The best order of 4 unequal ions in a quartic well

4 classical particles move on the x axis: 1 of kind A (charge q = 1, trap energy 0.25x⁴), 2 of kind B (charge q = 6, trap energy 1.5x⁴) and 1 of kind C (charge q = 9, trap energy 2.25x⁴). A pair at distance r adds qq′/r. Find the order in the ground state, and enclose its energy E₀.

Bounds, including the cost of other orders, are rounded outwards (lower ones down, upper ones up), and the closest rival's energy down and its slack up. Percentages come from the printed bounds.

In a fixed order each pair energy is convex in x′ − x, so it lies above its tangent at trial positions, a constant force qq′/r². The particles then decouple. With G the net force on one from the others, minimizing qx⁴/4 − Gx gives E ≥ E_trial − Σ [qx⁴/4 − Gx + ¾(G⁴/q)^(1/3)] for that whole order. Take BBAC at −1.69, −0.42, 0.47, 1.48. For each later particle, a row gives the distance, the pair energy and the force on that particle.
B₁ | 1.27, 28.3465, 22.32 | 2.16, 2.7778, 1.286 | 3.17, 17.0347, 5.374
B₂ | 0.89, 6.7416, 7.575 | 1.9, 28.4211, 14.958
A₃ | 1.01, 8.9109, 8.823
particle | G | qx³ | slack
B₁ | −28.98 | −28.961 | 3.6×10⁻⁶
B₂ | −0.213 | −0.445 | 0.0097
A₃ | 0.038 | 0.104 | 0.0039
C₄ | 29.155 | 29.176 | 3.8×10⁻⁶
The rows' pair energies sum to 48.159 + 35.1627 + 8.9109, and the trap adds 23.0900. The minimum for BBAC is therefore in [115.308, 115.323].

trial for BBAC | lower | upper | gap/E₀
equal spacing 1.1 from −1.65, matched to the equilibrium | 92 | 118 | 23%
equilibrium rounded to 0.1 | 114.87 | 115.36 | 0.42%
equilibrium rounded to 0.01 | 115.308 | 115.323 | 0.013%
equilibrium rounded to 0.001 | 115.32178 | 115.32203 | 0.00022%

The closest rival, ABBC, taken at −2.24, −1.43, −0.1, 1.47, has the unbalanced forces 0.13, −0.082, −0.24, 0.394, so it can't go below its energy less its slack, 115.793 − 0.042 = 115.751. Certifying all 6 orders (up to reflection) at their equilibria, in interval arithmetic, took 0.01 s.
rank | order | spacings | E, at least
1 | BBAC | 1.27, 0.89, 1.01 | 115.32200
2 | ABBC | 0.81, 1.33, 1.58 | 115.792
3 | BABC | 0.79, 0.83, 1.55 | 115.894
4 | ACBB | 0.97, 1.62, 1.30 | 115.916
5 | BACB | 0.82, 1.03, 1.49 | 118.10
6 | ABCB | 0.82, 1.56, 1.51 | 118.24
The first equilibrium's energy is at most 115.32201. So 115.32200 ≤ E₀ ≤ 115.32201, and the ground state is BBAC. Any inequivalent order costs at least 0.46 more, about 0.40% of E₀.